Raising a lower bound a few operators at a time: one C–O σ bond and two lone pairs of methoxyamine with its H4–C–O–N dihedral at 60°

Methoxyamine (CH₅NO, SMILES CON), turned about its C–O bond so that the dihedral H4–C–O–N is 60° (from 180°). Bond lengths in Å: C–O 1.41. We keep 6 electrons in 4 localized RHF/6-31G orbitals, and freeze the other 20. Filled in the mean field: 1 = σ(C–O), 2 = sp(O), 3 = p(O). Empty: 4 = σ*(C–O).

Let a_p and b_p remove an up and a down electron from orbital p, and E_pq = a_p†a_q + b_p†b_q. Then H = Σ h_pq E_pq + ½ Σ (pq|rs) (E_pq E_rs − δ_qr E_ps) is defined by these rounded integrals, with h_pq = h_qp and (pq|rs) = (qp|rs) = (rs|pq). Any others are set to zero. That can drop small repulsion integrals. With that and the rounding, this H is only a model of the active space. Energies are in millihartree.
h11 = −4161, h22 = −4192, h33 = −3881, h44 = −2713, h12 = −351, h13 = 4, h14 = 756, h23 = −1, h24 = 20, h34 = −1
(11|11) = 820, (11|22) = 577, (11|33) = 648, (11|44) = 685, (22|22) = 906, (22|33) = 730, (22|44) = 512, (33|33) = 780, (33|44) = 544, (44|44) = 653
(12|12) = 27, (13|13) = 62, (14|14) = 177, (23|23) = 105, (24|24) = 37, (34|34) = 25
(11|12) = 34, (11|14) = −112, (11|24) = −49, (22|12) = 14, (22|14) = −171, (22|24) = 37, (33|12) = 35, (33|14) = −178, (44|12) = 16, (44|14) = −29, (44|24) = −42
(12|14) = −24, (12|24) = −23, (13|23) = 47, (13|34) = −32, (14|24) = −11, (23|34) = −20

E₀ is the lowest energy of this finite-basis H for N↑ = 3 up and N↓ = 3 down electrons. Write u_p = a_p†a_p and d_p = b_p†b_p for the occupations. ⟨H⟩ is linear in the moments, the expectation values of normal-ordered products, which make up the reduced density matrices (RDMs). As H is real, we can take the state to be real, so that a product and its adjoint have the same moment. We also average every state over exchanging up and down, so that ⟨d1⟩ = ⟨u1⟩ and so on. Minimizing ⟨H⟩ over all values of the moments that meet a chosen set of necessary conditions is a semidefinite program, and gives a lower bound (the variational 2-RDM method, or bootstrap).

The N-representability conditions that we impose are:
- Sum rules: ⟨(N↑ − 3)X⟩ = ⟨(N↓ − 3)X⟩ = 0, where X is 1, a_p†a_q or b_p†b_q.
- Box bounds: a product of occupations has a moment between 0 and 1, and any other moment is within ±0.5.
- ⟨A†A⟩ ≥ 0 for each single operator A that is a product of one or two creators or annihilators.
- The square O†O has ⟨O†O⟩ ≥ 0 for every real combination O of the operators in a chosen basis, so that their moment matrix ⟨A†B⟩ is positive semidefinite. It has a block for each way of changing N↑ and N↓, up to exchanging them: a†a (with b†b and 1), a†b, aa, ba, a†a†, a†b†, a and a†. Complete blocks give the P (pair), Q (hole pair) and G (particle–hole) conditions. With only two holes, Q alone would already be exact.

This H is small enough to diagonalize, so we do that first. To make a trial state, we take the main kets of the exact lowest state, and optimize and round their amplitudes. This trial state, which we don't normalize, gives an upper bound. In its kets, pq creates the singlet pair a_p†b_q† + a_q†b_p†, and pp creates a_p†b_p†.
ψ = 500|11 22 33⟩ − 44|22 33 44⟩ − 11|12 33 44⟩ − 10|11 33 44⟩ − 7|11 22 44⟩ − 4|11 24 33⟩ + 4|14 22 33⟩
Its energy is U ≈ −14547.268, and its correlation energy, counted from its first ket, is 17.3. The orbitals hold 1.98, 2.00, 2.00 and 0.02 electrons. By the gap we mean U minus the lower bound, and by a gain or loss a rise or fall of the lower bound. We also solve with complete blocks beforehand, and use that bound and E₀ to judge our progress and decide when to stop.

We start with an empty basis. The bound is then −17346.

At each step we look for single operators or small groups that would rule out the current minimizer, and shortlist them, mainly by cheap estimates that use ψ. We try each candidate by solving again, and keep the one that raises the bound most per operator. Those that we show or work through are picked afterwards: the winner, and a sample that favours large gains and violations. Choices are made before rounding, and ties or very near ties are broken arbitrarily. Gains, losses and computed bounds follow from the rounded gaps, so a very small gain or loss shows as zero. Moments, matrix entries, weights and other diagnostics are each rounded from unrounded values, so they can disagree in the last digits, or show as zero when small. Numbers are computed in floating point unless they are called proved. Proved bounds are rounded outwards, and the windows between them come from the printed numbers, as do percentages. By the minimizer we mean the optimal moments, taken near their analytic centre if they aren't unique.

The dual solution is a certificate: it writes ⟨H⟩ as the bound plus nonnegative terms, such as weighted squares. A term's slack is its value in ψ, so the slacks add up to the gap and show where the bound, or ψ, falls short. In a tight certificate, an operator's square can therefore have a large weight only if the operator nearly annihilates ψ. A certificate's split into squares isn't unique, so squares that we quote in different places can come from different splits.

Step 1. The gap is 2799. We try 22 candidates, and show 10.
(a) The minimizer has ⟨u3a1†a2⟩ = 0.5 (0.00 in ψ; coefficient −48 in ⟨H⟩, counting every term with this moment), ⟨u3⟩ = 1, ⟨u1u3⟩ = 1 and ⟨u2u3⟩ = 1. For O = b1†b3 + b2†b3,
⟨O†O⟩ = [⟨u3⟩ − ⟨u1u3⟩] + [⟨u3⟩ − ⟨u2u3⟩] − 2⟨u3a1†a2⟩ = 0.00 + 0.00 − 1.00 = −1.00, against less than 0.01 in ψ.
Adding b1†b3 and b2†b3 would constrain ⟨u3a1†a2⟩, whose box-bound term has slack 195. They gain 271.
(b) The minimizer has ⟨d4a1†a4⟩ = −0.5 (0.00 in ψ; coefficient −116 in ⟨H⟩), ⟨a1†b4†b1a4⟩ = −0.5 (0.00 in ψ; coefficient 354 in ⟨H⟩), ⟨a1†b4†b2a4⟩ = 0.5 (0.00 in ψ; coefficient −44 in ⟨H⟩), ⟨u1d4⟩ = 0, ⟨u2d4⟩ = 0, ⟨u4d4⟩ = 0, ⟨d4a1†a2⟩ = 0.5 and ⟨d4a2†a4⟩ = 0.5. For O = b4a1 + b1a4 − b2a4 + b4a4,
⟨O†O⟩ = 2⟨u1d4⟩ + ⟨u2d4⟩ + ⟨u4d4⟩ + 2⟨a1†b4†b1a4⟩ − 2⟨a1†b4†b2a4⟩ + 4⟨d4a1†a4⟩ − 2⟨d4a1†a2⟩ − 2⟨d4a2†a4⟩ = 0.00 (diagonal) − 6.00 (cross terms) = −6.00, against 0.01 in ψ.
Adding b4a1, b1a4, b2a4 and b4a4 would constrain ⟨d4a1†a4⟩, ⟨a1†b4†b1a4⟩, ⟨d4a2†a4⟩, ⟨d4a1†a2⟩ and ⟨a1†b4†b2a4⟩, whose box-bound terms have slack 250 + 177 + 63 + 38 + 22 = 550. They gain 573.
Gains from other candidates: a1†a4 and d4 → 252; u4 and b1†b4 → 252; b4a1, b4a2 and b1a4 → 237; b4a1, b1a4 and b4a4 → 429; b4a1 and b4a4 → 252; a1†b1†, a2†b4†, a3†b3† and a4†b2† → 187; a1†b2†, a2†b1†, a3†b3† and a4†b2† → 260; a1†b4† and a4†b1† → 177.
We keep b4a1, b1a4, b2a4 and b4a4. Since b4a4 takes an electron from the nearly empty σ*(C–O), it nearly annihilates ψ, and its square averages to only 0.0092 there. The new certificate has b4a4 in the square of b4a4 + 0.85 b1a4 + 0.56 b4a1 − 0.47 b2a4, with weight 177, and its cross terms with b4a4 supply all of the coefficient −168 of ⟨d4a2†a4⟩ in ⟨H⟩.

Step 2. The gap is 2226. We try 22 candidates, and show 8.
(a) The minimizer has ⟨a1†b4†b2a2⟩ = 0.5 (0.00 in ψ; coefficient −92 in ⟨H⟩), ⟨u1d4⟩ = 0, ⟨u2d2⟩ = 1 and ⟨a1†b4†b1a4⟩ = 0. For O = b4a1 + b1a4 − 0.7 b2a2,
⟨O†O⟩ = 2⟨u1d4⟩ + 0.49⟨u2d2⟩ + 2⟨a1†b4†b1a4⟩ − 2.8⟨a1†b4†b2a2⟩ = 0.00 + 0.49 + 0.00 − 1.40 = −0.91, against 0.49 in ψ.
Adding b2a2 would constrain ⟨d2a2†a4⟩, ⟨a1†b4†b2a2⟩ and ⟨a2†b2†b4a4⟩, whose box-bound terms have slack 73 + 46 + 36 = 155. It gains 138.
(b) The minimizer has ⟨d1a1†a4⟩ = −0.5 (0.01 in ψ; coefficient −448 in ⟨H⟩) and ⟨u1d1⟩ = 1. For O = b4a1 + b1a4 + 0.7 b1a1,
⟨O†O⟩ = 2⟨u1d4⟩ + 0.49⟨u1d1⟩ + 2⟨a1†b4†b1a4⟩ + 2.8⟨d1a1†a4⟩ = 0.00 + 0.49 + 0.00 − 1.40 = −0.91, against 0.51 in ψ.
Adding b1a1 would constrain ⟨a1†b1†b4a4⟩, ⟨d1a1†a4⟩ and ⟨a1†b1†b4a2⟩, whose box-bound terms have slack 146 + 87 + 48 = 281. It gains 267.
(c) The minimizer has ⟨d4a1†a3⟩ = −0.37 (0.00 in ψ; coefficient 0 in ⟨H⟩) and ⟨u3d4⟩ = 0. For O = b1a4 + b3a4,
⟨O†O⟩ = ⟨u1d4⟩ + ⟨u3d4⟩ + 2⟨d4a1†a3⟩ = 0.00 + 0.00 − 0.74 = −0.74, against 0.010 in ψ.
Adding b3a4 gains 0. The new minimizer satisfies this square mainly by moving ⟨d4a1†a3⟩ from −0.37 to 0.
Gains from other candidates: a1†a3, b1†b3 and b2†b3 → 426; b2a1 → 175; b2a1 and b1a2 → 230; b3a1 → 0; b3a3 → 116.
We keep b1a1, which takes a pair from σ(C–O).

Step 3. The gap is 1959. We try 22 candidates, and show 9.
(a) The minimizer has ⟨a1†b2†b4a2⟩ = 0.5 (0.00 in ψ; coefficient −92 in ⟨H⟩), ⟨a1†b2†b4a4⟩ = 0.5 (0.02 in ψ; coefficient −44 in ⟨H⟩), ⟨u1d2⟩ = 1, ⟨u2d4⟩ = 0.03, ⟨u4d4⟩ = 0.03 and ⟨d4a2†a4⟩ = −0.03. For O = b2a4 + b4a4 − 0.7 b1a2,
⟨O†O⟩ = ⟨u2d4⟩ + ⟨u4d4⟩ + 0.49⟨u1d2⟩ + 2⟨d4a2†a4⟩ − 1.4⟨a1†b2†b4a2⟩ − 1.4⟨a1†b2†b4a4⟩ = 0.03 + 0.03 + 0.49 − 0.06 − 0.70 − 0.70 = −0.91, against 0.47 in ψ.
Adding b1a2 would constrain ⟨d1a2†a4⟩, ⟨a1†b2†b1a4⟩, ⟨a1†b2†b4a2⟩, ⟨d1a1†a2⟩ and ⟨a1†b2†b4a4⟩, whose box-bound terms have slack 100 + 48 + 46 + 22 + 21 = 237. It gains 173.
(b) The minimizer has ⟨d1a2†a4⟩ = 0.5 (−0.01 in ψ; coefficient −196 in ⟨H⟩) and ⟨a1†b2†b4a2⟩ = 0.5 (0.00 in ψ; coefficient −92 in ⟨H⟩). For A = a1†b2†, B = a1†b4† and C = a2†b4†,
⟨A†A⟩ = 1 − ⟨u1⟩ − ⟨u2⟩ + ⟨u1d2⟩ = 0
⟨A†B⟩ = −⟨a2†a4⟩ + ⟨d1a2†a4⟩ = 0.5, ⟨B†B⟩ = 1 − ⟨u1⟩ − ⟨u4⟩ + ⟨u1d4⟩ = 0
⟨A†C⟩ = ⟨a1†b2†b4a2⟩ = 0.5, ⟨B†C⟩ = −⟨a1†a2⟩ + ⟨d4a1†a2⟩ = −0.5, ⟨C†C⟩ = 1 − ⟨u2⟩ − ⟨u4⟩ + ⟨u2d4⟩ = 0
So O = A − B − C has ⟨O†O⟩ = −3.0, against less than 0.01 in ψ.
Adding a1†b2†, a1†b4† and a2†b4† would constrain ⟨a1†a2⟩, ⟨d1a2†a4⟩ and ⟨a1†b2†b4a2⟩, whose box-bound terms have slack 126 + 100 + 46 = 272. They gain 425.
Gains from other candidates: a1†a3 and a2†a3 → 270; a1†a3, a2†a3 and b1†b3 → 426; a1†a3, b1†b3 and b2†b3 → 426; b2a1 → 166; b2a1, b1a2 and b4a2 → 252; b4a2 → 39; b3a3 → 119.
We keep b1a2, which takes a pair from σ(C–O) and sp(O).

Step 4. The gap is 1786. We try 22 candidates, and show 11.
Terms with most slack, taking at most one from each block: 388(0.5 − ⟨u3a1†a2⟩) has 193; 290(0.5 − ⟨a1†a2⟩) has 144; 232(0.5 − ⟨u4a1†a2⟩) has 115.
(a) The minimizer has ⟨a1†b3†b1a3⟩ = −0.5 (0.00 in ψ; coefficient 124 in ⟨H⟩), ⟨a1†b3†b2a3⟩ = −0.5 (0.00 in ψ; coefficient 188 in ⟨H⟩), ⟨u3a1†a2⟩ = 0.5 (0.00 in ψ; coefficient −48 in ⟨H⟩), ⟨u3⟩ = 0.93, ⟨u1u3⟩ = 0.93 and ⟨u2u3⟩ = 0.93. For O = a1†a3 + b1†b3 + b2†b3,
⟨O†O⟩ = 2[⟨u3⟩ − ⟨u1u3⟩] + [⟨u3⟩ − ⟨u2u3⟩] + 2⟨a1†b3†b1a3⟩ + 2⟨a1†b3†b2a3⟩ − 2⟨u3a1†a2⟩ = 0.00 + 0.00 − 1.00 − 1.00 − 1.00 = −3.00, against 0.01 in ψ.
Adding a1†a3, b1†b3 and b2†b3 would constrain ⟨u3a1†a2⟩, ⟨a1†b3†b2a3⟩ and ⟨a1†b3†b1a3⟩, whose box-bound terms have slack 193 + 94 + 62 = 349. They gain 422.
(b) The minimizer has ⟨a1†b4†b2a2⟩ = 0.5 (0.00 in ψ; coefficient −92 in ⟨H⟩), ⟨d2a2†a4⟩ = −0.5 (−0.01 in ψ; coefficient 148 in ⟨H⟩), ⟨u1d4⟩ = 0.07, ⟨u2d2⟩ = 1, ⟨u2d4⟩ = 0.07 and ⟨d4a1†a2⟩ = 0.05. For O = b1a4 − b2a4 − 0.7 b2a2,
⟨O†O⟩ = ⟨u1d4⟩ + ⟨u2d4⟩ + 0.49⟨u2d2⟩ − 2⟨d4a1†a2⟩ − 1.4⟨a1†b4†b2a2⟩ + 1.4⟨d2a2†a4⟩ = 0.07 + 0.07 + 0.49 − 0.10 − 0.70 − 0.70 = −0.87, against 0.48 in ψ.
Adding b2a2 would constrain ⟨d2a2†a4⟩, ⟨a1†b4†b2a2⟩, ⟨d2a1†a2⟩, ⟨a2†b2†b4a4⟩ and ⟨a1†b1†b2a2⟩, whose box-bound terms have slack 73 + 46 + 44 + 36 + 27 = 226. It gains 136.
(c) The minimizer has ⟨a1†a2⟩ = 0.5 (0.00 in ψ; coefficient −1404 in ⟨H⟩), ⟨u1⟩ = 1 and ⟨u2⟩ = 1. For O = a1† + a2†,
⟨O†O⟩ = [1 − ⟨u1⟩] + [1 − ⟨u2⟩] − 2⟨a1†a2⟩ = 0.00 + 0.00 − 1.00 = −1.00, against less than 0.01 in ψ.
Adding a1† and a2† would constrain ⟨a1†a2⟩, whose box-bound term has slack 144. They gain 380.
Gains from other candidates: a1†a3 and a2†a3 → 266; a1†a3, a2†a3 and b1†b3 → 422; a2†a1 and u4 → 186; b1†b3 and b2†b3 → 266; b2a2, b3a3 and b3a4 → 290; b4a2 → 59; b3a3 → 145; b3a3, b4a3 and b3a4 → 171.
We keep a1† and a2†. The operator a1† + 3.3 a2† puts an electron into the combination of orbitals φ1 + 3.3φ2 (where φ_p is orbital p), which already holds 1.00 up electrons. So its square averages to only 0.0025 in ψ, against 0.0082 for a1† alone. The new certificate has a1† in the square of a1† + 0.9 a2†, with weight 445, and its cross terms with a1† supply −800 of the coefficient −1404 of ⟨a1†a2⟩ in ⟨H⟩.

In tables, O combines the new operators, and perhaps some already in the basis, so that its square has a negative average at the minimizer.

Step 5. The gap is 1406. We try 22 candidates, and show 8.
Slack in each block or other part of the certificate, leaving out any that rounds to zero: box bounds 1330, single operators 6, ba 68, a† 2.
The off-diagonal moments that lower the minimizer's energy most, relative to ψ, are ⟨d3a1†a4⟩ = 0.5 (0.01 in ψ; coefficient −712 in ⟨H⟩), ⟨d2a1†a4⟩ = 0.5 (0.01 in ψ; coefficient −684 in ⟨H⟩) and ⟨u2a1†a4⟩ = 0.5 (0.01 in ψ; coefficient −592 in ⟨H⟩).
add | O | ⟨O†O⟩ | in ψ | gain
a3†a2, a3†a4, b3†b1 | a3†a2 − a3†a4 + b3†b1 | −2.9 | <0.01 | 214
a2†b1, a2†b2, a3†b3 | a2†b1 + a2†b2 − a3†b3 | −3.0 | <0.01 | 241
b4a2 | b4a2 + b2a4 | −0.90 | 0.017 | 60
b3a3 | b4a1 − b4a4 − 0.8 b3a3 | −0.95 | 0.63 | 147
b3a4 | b3a4 + 0.7 b1a4 − 0.7 b2a4 | −1.0 | 0.01 | 0
a2†b3†, a3†b2† | a2†b3† + a3†b2† | −1.0 | 0 | 105
a3† | a1† − a3† | −1.0 | 0.01 | 10
a4† | a1† + 0.3 a4† | −0.094 | 0.093 | 49
We keep b3a3, which takes a pair from p(O).

Step 6. The gap is 1259. We try 22 candidates, and show 10.
(a) The minimizer has ⟨a1†b3†b1a3⟩ = −0.5 (0.00 in ψ; coefficient 124 in ⟨H⟩), ⟨a1†b3†b2a3⟩ = −0.5 (0.00 in ψ; coefficient 188 in ⟨H⟩), ⟨u3a1†a2⟩ = 0.5 (0.00 in ψ; coefficient −48 in ⟨H⟩), ⟨u3⟩ = 0.96, ⟨u1u3⟩ = 0.96 and ⟨u2u3⟩ = 0.96. For O = a1†a3 + a2†a3 + b1†b3,
⟨O†O⟩ = 2[⟨u3⟩ − ⟨u1u3⟩] + [⟨u3⟩ − ⟨u2u3⟩] − 2⟨u3a1†a2⟩ + 2⟨a1†b3†b1a3⟩ + 2⟨a1†b3†b2a3⟩ = 0.00 + 0.00 − 1.00 − 1.00 − 1.00 = −3.00, against 0.01 in ψ.
Adding a1†a3, a2†a3 and b1†b3 would constrain ⟨a1†b3†b2a3⟩, ⟨u3a1†a2⟩ and ⟨a1†b3†b1a3⟩, whose box-bound terms have slack 94 + 70 + 62 = 226. They gain 234.
(b) The minimizer has ⟨a1†b4†b2a2⟩ = 0.5 (0.00 in ψ; coefficient −92 in ⟨H⟩), ⟨d2a2†a4⟩ = −0.5 (−0.01 in ψ; coefficient 148 in ⟨H⟩), ⟨u1d4⟩ = 0.04, ⟨u2d2⟩ = 1, ⟨u2d4⟩ = 0.04 and ⟨a1†b4†b2a4⟩ = 0.03. For O = b4a1 − b2a4 − 0.7 b2a2,
⟨O†O⟩ = ⟨u1d4⟩ + ⟨u2d4⟩ + 0.49⟨u2d2⟩ − 2⟨a1†b4†b2a4⟩ − 1.4⟨a1†b4†b2a2⟩ + 1.4⟨d2a2†a4⟩ = 0.04 + 0.04 + 0.49 − 0.06 − 0.70 − 0.70 = −0.89, against 0.49 in ψ.
Adding b2a2 would constrain ⟨a2†b2†b3a3⟩, ⟨d2a2†a4⟩, ⟨a1†b4†b2a2⟩, ⟨d2a1†a2⟩ and 2 more, whose box-bound terms have slack 105 + 73 + 46 + 42 + 63 = 329. It gains 137.
(c) The minimizer has ⟨d4a1†a3⟩ = −0.37 (0.00 in ψ; coefficient 0 in ⟨H⟩) and ⟨u3d4⟩ = 0. For O = b1a4 + b3a4,
⟨O†O⟩ = ⟨u1d4⟩ + ⟨u3d4⟩ + 2⟨d4a1†a3⟩ = 0.04 + 0.00 − 0.74 = −0.70, against 0.010 in ψ.
Adding b3a4 gains 0. The new minimizer satisfies this square mainly by moving ⟨d4a1†a3⟩ from −0.37 to 0.
Gains from other candidates: a2†b1, a2†b2 and a3†b3 → 241; a2†b2, a2†b4 and a3†b3 → 214; b2a3 → 0; b4a3 → 0; a2†b3† and a3†b2† → 105; a3† → 10; a4† → 48.
We keep b2a2, which takes a pair from sp(O).

Step 7. The gap is 1122. We try 22 candidates, and show 13.
Terms with most slack: 210(0.5 + ⟨a2†b3†b2a3⟩) has 105; the square of b4a4 + 0.69 b1a1 + 0.58 b3a3 − 0.51 b1a4 + … with weight 100 has 96.
(a) The minimizer has ⟨a1†b3†b2a3⟩ = −0.5 (0.00 in ψ; coefficient 188 in ⟨H⟩), ⟨u1⟩ = 1, ⟨u2⟩ = 1, ⟨u3⟩ = 0.95, ⟨u1d3⟩ = 0.95 and ⟨u2d3⟩ = 0.95. For O = a1†b3† + a3†b2†,
⟨O†O⟩ = [1 − ⟨u1⟩ − ⟨u3⟩ + ⟨u1d3⟩] + [1 − ⟨u2⟩ − ⟨u3⟩ + ⟨u2d3⟩] + 2⟨a1†b3†b2a3⟩ = 0.00 + 0.00 − 1.00 = −1.00, against 0 in ψ.
Adding a1†b3† and a3†b2† would constrain ⟨a1†b3†b2a3⟩, whose box-bound term has slack 94. They gain 94.
(b) The minimizer has ⟨u3a1†a2⟩ = 0.5 (0.00 in ψ; coefficient −48 in ⟨H⟩), ⟨a1†b3†b1a3⟩ = −0.5 (0.00 in ψ; coefficient 124 in ⟨H⟩), ⟨u1u3⟩ = 0.95, ⟨u2u3⟩ = 0.95 and ⟨a2†b3†b2a3⟩ = −0.5. For O = a1†a3 + a2†a3 + b1†b3 + b2†b3,
⟨O†O⟩ = 2[⟨u3⟩ − ⟨u1u3⟩] + 2[⟨u3⟩ − ⟨u2u3⟩] − 4⟨u3a1†a2⟩ + 2⟨a1†b3†b1a3⟩ + 4⟨a1†b3†b2a3⟩ + 2⟨a2†b3†b2a3⟩ = 0.00 + 0.00 − 2.00 − 1.00 − 2.00 − 1.00 = −6.00, against 0.01 in ψ.
Adding a1†a3, a2†a3, b1†b3 and b2†b3 would constrain ⟨a2†b3†b2a3⟩, ⟨a1†b3†b2a3⟩, ⟨u3a1†a2⟩ and ⟨a1†b3†b1a3⟩, whose box-bound terms have slack 105 + 94 + 69 + 62 = 330. They gain 339.
(c) The minimizer has ⟨a2†b4†b2a4⟩ = −0.5 (0.00 in ψ; coefficient 74 in ⟨H⟩) and ⟨u2d4⟩ = 0.05. For O = b4a2 + b2a4,
⟨O†O⟩ = 2⟨u2d4⟩ + 2⟨a2†b4†b2a4⟩ = 0.10 − 1.00 = −0.90, against 0.017 in ψ.
Adding b4a2 would constrain ⟨a2†b4†b2a4⟩ and ⟨d2a1†a4⟩, whose box-bound terms have slack 37 + 32 = 69. It gains 71.
Gains from other candidates: a2†a3 and b2†b3 → 105; a2†b1, a2†b2 and a3†b3 → 245; a2†b2 and a3†b3 → 105; b2a1 → 60; b1a3 → 0; b4a3 → 0; b4a3 and b3a4 → 25; b3a4 → 0; a2†b3† and a3†b2† → 105; a3† → 10.
We keep a1†a3, a2†a3, b1†b3 and b2†b3. The operator a1†a3 + 3.3 a2†a3 puts an electron into the combination of orbitals φ1 + 3.3φ2, which already holds 1.00 up electrons. So its square averages to only 0.0025 in ψ, against 0.0082 for a1†a3 alone. The new certificate has a1†a3 in the square of a1†a3 + 0.75 b1†b3 + 0.56 b2†b3 + 0.47 a2†a3, with weight 83, and its cross terms with a1†a3 supply all of the coefficient 124 of ⟨a1†b3†b1a3⟩ in ⟨H⟩.

Step 8. The gap is 783. We try 34 candidates, and show 9.
Slack by part: box bounds 607, single operators 5, a†a 1, ba 168, a† 2.
Terms with most slack: the square of b4a4 + 0.69 b1a1 + 0.58 b3a3 − 0.51 b1a4 + … with weight 100 has 96; 164(0.5 + ⟨a2†b2†b3a3⟩) has 82; 143(0.5 + ⟨a1†b2†b3a3⟩) has 71.
(a) The minimizer has ⟨a1†b3†b4a3⟩ = 0.5 (0.00 in ψ; coefficient −128 in ⟨H⟩) and ⟨a2†b3†b4a3⟩ = 0.5 (0.00 in ψ; coefficient −80 in ⟨H⟩). For A = a3†a4, B = b3†b1 and C = b3†b2,
⟨A†A⟩ = ⟨u4⟩ − ⟨u3u4⟩ = 0.05
⟨A†B⟩ = ⟨a1†b3†b4a3⟩ = 0.5, ⟨B†B⟩ = ⟨u1⟩ − ⟨u1u3⟩ = 0.05
⟨A†C⟩ = ⟨a2†b3†b4a3⟩ = 0.5, ⟨B†C⟩ = ⟨a1†a2⟩ − ⟨u3a1†a2⟩ = 0, ⟨C†C⟩ = ⟨u2⟩ − ⟨u2u3⟩ = 0.05
So O = A − 0.7B − 0.7C has ⟨O†O⟩ = −1.3, against less than 0.01 in ψ.
Adding a3†a4, b3†b1 and b3†b2 would constrain ⟨a2†b2†b3a3⟩, ⟨a1†b2†b3a3⟩, ⟨a1†b3†b4a3⟩, ⟨a2†b3†b4a3⟩ and ⟨a1†b1†b3a3⟩, whose box-bound terms have slack 82 + 71 + 64 + 40 + 30 = 287. They gain 333, and separately they gain 4, 122 and 175.
(b) The minimizer has ⟨a2†b4†b2a4⟩ = −0.5 (0.00 in ψ; coefficient 74 in ⟨H⟩) and ⟨u2d4⟩ = 0.05. For O = b4a2 + b2a4,
⟨O†O⟩ = 2⟨u2d4⟩ + 2⟨a2†b4†b2a4⟩ = 0.10 − 1.00 = −0.90, against 0.017 in ψ.
Adding b4a2 would constrain ⟨a2†b4†b2a4⟩ and ⟨d2a1†a4⟩, whose box-bound terms have slack 37 + 32 = 69. It gains 71.
(c) The minimizer has ⟨a1†b2†b3a3⟩ = −0.5 (0.00 in ψ; coefficient 188 in ⟨H⟩), ⟨u2⟩ = 1, ⟨u3⟩ = 0.95, ⟨u1u3⟩ = 0.95 and ⟨u2u3⟩ = 0.95. For O = a3†a2 + b1†b3,
⟨O†O⟩ = [⟨u2⟩ − ⟨u2u3⟩] + [⟨u3⟩ − ⟨u1u3⟩] + 2⟨a1†b2†b3a3⟩ = 0.05 + 0.00 − 1.00 = −0.95, against 0.01 in ψ.
Adding a3†a2 would constrain ⟨a2†b2†b3a3⟩ and ⟨a1†b2†b3a3⟩, whose box-bound terms have slack 82 + 71 = 153. It gains 175.
Gains from other candidates: u1 → 8; u4 → 5; b3†b2 → 175; b3†b4 → 4; d4 → 5; a2†b2† and a3†b3† → 100.
We keep a3†a2, which moves an electron from sp(O) to p(O). Since a3†a2 puts an electron into the nearly full p(O), it nearly annihilates ψ, and its square averages to only 0.0002 there. The new certificate has a3†a2 in the square of b2†b3 + 0.71 b1†b3 + 0.23 a3†a2 + 0.21 a2†a3 + …, with weight 458, and its cross terms with a3†a2 supply all of the coefficient 210 of ⟨a2†b2†b3a3⟩ in ⟨H⟩.

Step 9. The gap is 608. We try 34 candidates, and show 14.
(a) The minimizer has ⟨a1†b3†b4a3⟩ = 0.5 (0.00 in ψ; coefficient −128 in ⟨H⟩), ⟨u3a2†a4⟩ = −0.5 (−0.01 in ψ; coefficient 80 in ⟨H⟩), ⟨u3⟩ = 0.94, ⟨u1u3⟩ = 0.94, ⟨u2u3⟩ = 0.94, ⟨u3u4⟩ = 0.00 and ⟨a1†b3†b2a3⟩ = 0.00. For O = a1†a3 + b2†b3 − 0.8 b4†b3,
⟨O†O⟩ = [⟨u3⟩ − ⟨u1u3⟩] + [⟨u3⟩ − ⟨u2u3⟩] + 0.64[⟨u3⟩ − ⟨u3u4⟩] + 2⟨a1†b3†b2a3⟩ − 1.6⟨a1†b3†b4a3⟩ + 1.6⟨u3a2†a4⟩ = 0.00 + 0.00 + 0.60 + 0.00 − 0.80 − 0.80 = −1.00, against 0.63 in ψ.
Adding b4†b3 would constrain ⟨a1†b3†b4a3⟩, ⟨u3a2†a4⟩ and ⟨a2†b3†b4a3⟩, whose box-bound terms have slack 64 + 59 + 40 = 163. It gains 158.
(b) The minimizer has ⟨u4a1†a3⟩ = −0.5 (0.00 in ψ; coefficient 0 in ⟨H⟩), ⟨u4a2†a3⟩ = 0.5 (0.00 in ψ; coefficient 0 in ⟨H⟩), ⟨u4⟩ = 0.06 and ⟨u3a1†a2⟩ = 0.00. For O = u4 + 0.7 a1†a3 − 0.7 a2†a3,
⟨O†O⟩ = ⟨u4⟩ + 0.49[⟨u3⟩ − ⟨u1u3⟩] + 0.49[⟨u3⟩ − ⟨u2u3⟩] + 1.4⟨u4a1†a3⟩ − 1.4⟨u4a2†a3⟩ + 0.98⟨u3a1†a2⟩ = 0.06 + 0.00 + 0.00 − 0.70 − 0.70 + 0.00 = −1.34, against 0.02 in ψ.
Adding u4 would constrain ⟨u4a1†a3⟩ and ⟨u4a2†a3⟩, whose box-bound terms have slack 3 + 1 = 4. It gains 5.
Gains from other candidates: a4†a3 → 155; d4 → 5; a1†b4 and a3†b3 → 64; b2a1 → 56; b4a2 → 70; b1a3 → 0; b2a3 → 0; b3a4 → 0; a1†b3†, a3†b4† and a4†b3† → 118; a3†b1† and a4†b3† → 64; a3† → 10; a4† → 45.
We keep b4†b3, which moves an electron from p(O) to σ*(C–O). The new certificate has b4†b3 in the square of b2†b3 + 0.71 a1†a3 + 0.44 a2†a3 − 0.23 b4†b3 + …, with weight 398, and its cross terms with b4†b3 supply all of the coefficient −128 of ⟨a1†b3†b4a3⟩ in ⟨H⟩.

Step 10. The gap is 450. We try 34 candidates, and show 10.
Slack by part: box bounds 306, single operators 2, a†a 25, ba 115, a† 2.
Terms with most slack: 105(0.5 + ⟨a1†b1†b3a3⟩) has 53; the square of b1a4 + 0.4 b4a1 + 0.4 b2a4 − 0.34 b1a2 + … with weight 349 has 51; 78(0.5 − ⟨d2a1†a2⟩) has 39.
Off the diagonal, the energy is lowered most by ⟨d3a1†a4⟩ = 0.5 (0.01 in ψ; coefficient −712 in ⟨H⟩), ⟨d2a1†a4⟩ = 0.5 (0.01 in ψ; coefficient −684 in ⟨H⟩), ⟨u2a1†a4⟩ = 0.5 (0.01 in ψ; coefficient −592 in ⟨H⟩) and ⟨d1a1†a2⟩ = −0.5 (0.00 in ψ; coefficient 136 in ⟨H⟩).
add | O | ⟨O†O⟩ | in ψ | gain
a3†a1 | a3†a1 + b1†b3 | −0.94 | 0.011 | 56
u3 | a3†a2 + 0.8 b2†b3 − 0.7 u3 | −0.59 | 0.49 | 1
a3†a4 | a3†a2 − a3†a4 | −0.52 | <0.001 | 37
u4 | u4 + 0.7 a1†a3 − 0.7 a2†a3 | −1.3 | 0.02 | 5
a1†b3, a3†b1 | a1†b3 − a3†b1 | −0.94 | 0.011 | 51
b2a1 | b2a4 − 0.7 b2a1 + 0.6 b2a2 − 0.5 b1a2 | −0.89 | 1.1 | 57
b4a2 | b4a2 + b2a4 | −0.87 | 0.017 | 65
a1†b1†, a3†b3† | a1†b1† + a3†b3† | −1.0 | 0.01 | 53
a2†b4†, a4†b2† | a2†b4† + a4†b2† | −1.0 | <0.01 | 36
a4† | a1† + 0.3 a4† | −0.075 | 0.093 | 60
We keep b4a2, which takes a pair from sp(O) and σ*(C–O).

Step 11. The gap is 385. We try 33 candidates.
As a check, we then solve for each operator not yet in block a†a, with these gains: the constant → 10; u1 → 8; a1†a2 → 4; a1†a4 → 0; a2†a1 → 0; u2 → 5; a2†a4 → 0; a3†a1 → 55; u3 → 1; a3†a4 → 38; a4†a1 → 0; a4†a2 → 0; a4†a3 → 6; u4 → 5; d1 → 9; b1†b2 → 0; b1†b4 → 0; b2†b1 → 0; d2 → 6; b2†b4 → 0; b3†b1 → 53; b3†b2 → 0; d3 → 0; b3†b4 → 10; b4†b1 → 0; b4†b2 → 0; d4 → 6.
And for each not yet in block ba: b2a1 → 30; b3a1 → 0; b3a2 → 0; b1a3 → 0; b2a3 → 0; b4a3 → 0; b3a4 → 0.
And for each not yet in block a†: a3† → 9; a4† → 38.
The best of these is also the best of our candidates. We keep a3†a1, which moves an electron from σ(C–O) to p(O). The new certificate has a3†a1 in the square of a1†a3 + 0.94 b2†b3 + 0.64 b1†b3 + 0.4 a3†a1 + …, with weight 212, and its cross terms with a3†a1 supply 107 of the coefficient 124 of ⟨a1†b1†b3a3⟩ in ⟨H⟩.

Step 12. The gap is 330. We try 34 candidates, and show 9.
add | O | ⟨O†O⟩ | in ψ | gain
a3†a4 | a3†a2 − a3†a4 | −0.47 | <0.001 | 41
a4†a2 | a3†a2 + 0.5 a4†a2 | −0.21 | 0.25 | 0
u4 | u4 + 0.7 a1†a3 − 0.7 a2†a3 | −1.3 | 0.02 | 5
d4 | d4 + 0.7 b1†b3 − 0.7 b2†b3 | −1.3 | 0.02 | 6
a1†b2, a2†b2 | a1†b2 + a2†b2 | −1.0 | <0.01 | 37
b4a3 | b4a3 + 0.7 b4a1 − 0.7 b4a2 | −1.0 | 0.01 | 0
a2†a3†, a3†a4† | a2†a3† − a3†a4† | −0.58 | 0 | 31
a1†b2†, a2†b1† | a1†b2† + a2†b1† | −1.0 | <0.01 | 26
a4† | a2† + 0.9 a1† + 0.4 a4† | −0.14 | 0.16 | 41
We keep a3†a4, which moves an electron from σ*(C–O) to p(O).

Step 13. The gap is 288.6. We try 35 candidates, and show 7.
add | O | ⟨O†O⟩ | in ψ | gain
u3 | a3†a1 − a3†a4 + 0.8 u3 | −1.0 | 0.64 | 8.9
a4†a2 | a3†a2 + 0.5 a4†a2 | −0.21 | 0.25 | 0.8
u4 | u4 + 0.7 a1†a3 − 0.7 a2†a3 | −1.3 | 0.02 | 5.0
b3†b4 | a3†a4 + b3†b4 | −0.89 | <0.001 | 32.6
d4 | d4 + 0.7 b1†b3 − 0.7 b2†b3 | −1.3 | 0.02 | 5.9
a1†b2, a2†b2 | a1†b2 + a2†b2 | −1.0 | <0.01 | 35.8
b2a1 | b4a1 + b1a4 − 0.7 b2a1 − 0.7 b1a2 | −0.61 | 1.0 | 22.2
We keep b3†b4, which moves an electron from σ*(C–O) to p(O).

Step 14. The gap is 256.0. We try 36 candidates, and show 7.
Slack by part: box bounds 123, single operators 2, a†a 15, ba 115, a† 1.
Terms with most slack: the square of b1a4 + 0.56 b4a4 + 0.56 b2a4 − 0.47 b1a2 + … with weight 183 has 48; 70(0.5 − ⟨d2a1†a2⟩) has 35.
add | O | ⟨O†O⟩ | in ψ | gain
u1 | a1†a3 − a2†a3 + 0.7 u1 | −0.90 | 0.50 | 8.8
d3 | b3†b4 − 0.8 a3†a1 − 0.7 d3 | −0.64 | 0.49 | 1.6
d4 | d4 + 0.7 b1†b3 − 0.7 b2†b3 | −1.3 | 0.02 | 5.7
a1†b1, a1†b2, a2†b2 | a1†b1 − a1†b2 − a2†b2 | −3.0 | <0.01 | 67.9
a1†b2, a2†b2 | a1†b2 + a2†b2 | −1.0 | <0.01 | 37.3
a2†b1†, a2†b2† | a2†b1† − a2†b2† | −1.0 | <0.01 | 37.3
a3† | a2† + 0.9 a3† | −0.84 | 0.001 | 9.5
We keep a1†b1, a1†b2 and a2†b2. The operator a1†b2 + 3.3 a2†b2 puts an electron into the combination of orbitals φ1 + 3.3φ2, which already holds 1.00 up electrons. So its square averages to only 0.00057 in ψ, against 0.0077 for a1†b2 alone. The new certificate has a1†b2 in the square of a2†b2 + 0.62 a1†b2 − 0.1 a1†b1, with weight 64.

Step 15. The gap is 188.1. We try 47 candidates, and show 7.
add | O | ⟨O†O⟩ | in ψ | gain
d4 | d4 + 0.8 b1†b3 − 0.8 b2†b3 | −1.5 | 0.02 | 5.6
a1†b4 | a1†b1 − a1†b4 | −0.45 | 0.010 | 56.7
a2†b1 | a1†b2 − a2†b1 | −1.0 | 0.01 | 19.0
a3†b1 | a1†b1 − 0.9 a3†b1 | −0.59 | 0.001 | 0.0
b1a3 | b1a4 − 0.5 b1a3 − 0.2 b3a3 | −0.085 | 0.29 | 0.0
a1†b1†, a2†b2† | a1†b1† + a2†b2† | −1.0 | 0.01 | 18.5
a3† | a2† + 0.9 a3† | −0.81 | 0.001 | 9.4
We keep a1†b4, which moves an electron from σ*(C–O) to σ(C–O) and flips its spin. The new certificate has a1†b4 in the square of a1†b4 − 0.69 a1†b1 + 0.44 a1†b2 + 0.22 a2†b2, with weight 175, and its cross terms with a1†b4 supply −154 of the coefficient −196 of ⟨d1a2†a4⟩ in ⟨H⟩.

Step 16. The gap is 131.4. We try 47 candidates, and show 10.
Slack by part: box bounds 43, single operators 3, a†a 7, a†b 2, ba 75, a† 1.
add | O | ⟨O†O⟩ | in ψ | gain
1 | a2†a3 − a3†a1 + b3†b4 − 1 | −2.0 | 1.0 | 11.9
a1†a4 | a1†a4 − 0.9 a3†a4 | −0.82 | 0.008 | 3.8
a2†a1 | a2†a1 + 0.9 a3†a1 | −0.83 | 0.001 | 1.0
u4 | u4 + 0.8 a1†a3 − 0.8 a2†a3 | −1.5 | 0.02 | 5.0
d4 | d4 + 0.8 b1†b3 − 0.8 b2†b3 | −1.5 | 0.02 | 6.1
a2†b4 | a2†b2 − a2†b4 | −0.77 | 0.001 | 55.1
a3†b2 | a2†b2 + 0.9 a3†b2 | −0.61 | 0.001 | 0.0
a4†b1 | a1†b4 − 0.3 a4†b1 | −0.071 | 0.045 | 30.3
b1a3 | b1a4 − 0.5 b1a3 − 0.2 b1a1 | −0.13 | 0.29 | 0.0
a3† | a2† + 0.9 a3† | −0.83 | 0.001 | 9.6
We keep a2†b4, which moves an electron from σ*(C–O) to sp(O) and flips its spin.

Steps 17 to 23, showing only what we keep:
step | gap | add | O | ⟨O†O⟩ | in ψ | gain
17 | 76.3 | a2†b1 | a1†b2 − a2†b1 | −1.0 | 0.01 | 25.1
18 | 51.2 | a4†b1 | a1†b4 − 0.3 a4†b1 | −0.073 | 0.045 | 29.3
19 | 21.94 | 1 | a2†a3 − a3†a1 + b3†b4 − 1 | −2.0 | 1.0 | 11.83
20 | 10.11 | a4†b4 | a4†b4 − 0.9 a2†b2 | −0.037 | 0.0007 | 4.70
21 | 5.41 | a4†b2 | a2†b4 − 0.6 a1†b4 + 0.1 a4†b1 − 0.1 a4†b2 | −0.0044 | 0.0050 | 1.47
22 | 3.94 | b3†b1 | a3†a1 + b3†b1 | −0.015 | 0.0004 | 0.67
23 | 3.27 | a1†b1†, a4†b4† | a1†b1† + 0.1 a4†b4† | −0.0033 | 0.00014 | 1.92

With 33 operators added, the bound is −14548.622 and the gap is 1.354. We stop here to keep the program small.

Gains from completing one block: a†a → 0.586; a†b → 0.735; aa → 0.000; ba → 0.042; a†a† → 0.032; a†b† → 1.345.
Completing every block, which gives all of P, Q and G, would leave a gap of 0.008. Adding the T1 and T2 conditions as well, ⟨O†O + OO†⟩ ≥ 0 for every cubic O, would leave 0.008.

Call an orbital full if it holds over 1.5 electrons in ψ, empty if under 0.5, and otherwise half-full. This is what the bound loses when a whole class of operators is taken out of the basis, leaving aside the constant and any linear operators:
takes electrons from | puts them into | operators | loss
full | full | 11 | 995
empty | full | 4 | 159.2
full | empty | 3 | 3.68
empty | empty | 1 | 1.339
full, full | – | 4 | 0.274
empty, full | – | 4 | 0.174
empty, empty | – | 1 | 0.274
– | full, full | 1 | 1.92
– | empty, empty | 1 | 1.92

A cheaper search takes the candidate with the highest score per operator at each step, without trying the others. Let −v be the lowest eigenvalue that the candidate's block would have at the minimizer, and s the average in ψ of that eigenvector's square. From the same start, each score picks up to 14 operators, and stops sooner if it finds no candidate that fits. These are its picks, and the gap after each:
By the violation v: a3†a1, a3†a4, b3†b1 and b3†b4 → 2644; a3†a2 → 2420; u4 → 2415; b2†b3 → 2176; b1†b3 → 1613; d2 → 1607; u1 → 1606; a2†a3 → 1472; b1†b4 → 1090; a2†a1 → 982; b2†b4 → 754.
By the relative violation v/(v + s): a1†a2† and a1†a4† → 2709; a2†a4† → 2705; a1†b3† and a2†b3† → 2703; a3†b1† → 2547; a3†b2† → 2442; a3†b4† → 2251; a4†b3† → 2226; a1†b4† → 2226; a3†b3† → 2162; a1†b2† → 1985; a4†b2† → 1747; a2†b4† → 1664.
By their product v²/(v + s): a1†b2†, a2†b1†, a3†b3† and a4†b2† → 2539; a1†b4† → 2307; a2†b2† → 2082; a1†b1† → 1880; a4†b4† → 1552; a4†b1† → 1375; a2†b4† → 1338; a1†b3†, a3†b1†, a3†b4† and a4†b3† → 891.
The search above left 783 after 14 operators.

For a proof in whole numbers, we take the conditions that we chose, and leave out operators or split blocks wherever that loses little. We then search for whole numbers near their sum-of-squares certificate for 40⟨H⟩, by lattice reduction and simulated annealing, having found nothing good enough for 20⟨H⟩. Each Gram matrix Z below is given by its lower triangle. It is positive semidefinite, since in Gaussian elimination no pivot is negative, and a zero pivot has only zeros beside it, and so Σ Z_AB ⟨A†B⟩ ≥ 0.

a3†a4: 21003
b2†b3: −2534 9274
a2†a3: −3614 4200 5271
a3†a2: −3448 4190 1087 3536
a3†a1: −712 −181 1403 −1843 3442
b3†b1: −3666 1382 2938 67 1611 2822
b1†b3: −3034 2818 1987 1008 973 1197 1392
b3†b4: 1000 −860 1064 −1454 1186 671 21 1279
a1†a3: −2106 1706 2145 518 617 1478 869 329 980
b4†b3: 667 −152 −146 −130 −30 −129 −119 33 −80 22
1: −135 −64 72 −88 147 99 37 59 37 −4 8
Pivots: 21003, 8968, 3069, 995, 938, 729, 20, 175, 20, 0.12, 0.23

a1†b1: 53421
a2†b4: 2183 44851
a2†b1: 14388 −614 17689
a1†b4: −5772 1552 2416 11254
a4†b4: −6324 3455 0 −6475 8249
a1†b2: −14322 1947 −1051 4187 880 4953
a2†b2: −1080 −3044 837 2086 −1480 838 1431
a4†b1: 1012 620 −299 −1039 507 −496 −246 116
a4†b2: −311 −1147 68 98 −95 54 84 −32 33
Pivots: 53421, 44762, 13782, 9387, 421, 62, 284, 0.10, 0.02

b4a4: 11208
b4a1: 3369 1090
b1a4: 2583 756 699
b1a1: 975 295 225 85
b2a2: 333 100 75 29 10
b3a3: 333 100 75 29 10 10
b1a2: −162 −48 −32 −14 −5 −5 3
Pivots: 11208, 77, 98, 0.13, 0.06, 0, 0.16

a1†b1†: 55083
a4†b4†: 5066 466
Pivots: 55083, 0.08

Single squares, with |O|² = O†O: 15227|a2†a3†|² + 14329|a1†a2†|² + 10484|a3†b3†|² + 25391|a2†b4†|² + 10537|a1†b4†|²
Sum rules: (N↑ − 3)(−149867 + 16156 u1 + 4320 a1†a2 − 23680 a1†a4 + 13568 u2 − 4000 a2†a4 + 39392 u3 + 24432 u4 + 31053 d1 + 5600 b1†b2 − 28480 b1†b4 + 37758 d2 + 20787 d3 + 22695 d4)
Subtract the averages of all these from 40⟨H⟩. For example, these coefficients of 40⟨H⟩ split as follows:
⟨a1†a4⟩: 120960 = −82 (a†a) − 11758 (a†b) + 132800 (sum rules)
⟨u2a1†a4⟩: −23680 = −23680 (sum rules)
⟨d2a1†a4⟩: −27360 = 1120 (a†b) − 28480 (sum rules)
⟨d3a1†a4⟩: −28480 = −28480 (sum rules)
⟨a1†b1†b4a4⟩: 14160 = 2078 (a†b) + 1950 (ba) + 10132 (a†b†)
The remainder is −581126 − 89⟨u2⟩ − 212⟨u3⟩ − 53⟨u1u2⟩ − 32⟨u1u3⟩ + 52⟨u1u4⟩ − 12⟨u1d2⟩ + 96⟨u1d4⟩ − 106⟨u2u3⟩ − 97⟨u2d2⟩ − 145⟨u2d3⟩ − 81⟨u3d3⟩ + 38⟨u3d4⟩, which by the box bounds is at least −581953.
So E₀ ≥ −581953/40. The computed bound was −14548.622, so this shorter proof gives up 0.203.

With the trial state, we have proved −14548.825 ≤ E₀ ≤ −14547.267, a window of 1.558, or 9.0% of ψ's correlation energy. Our earlier diagonalization gave E₀ ≈ −14547.276, so the lower bound is off by 1.549 and the upper by 0.009.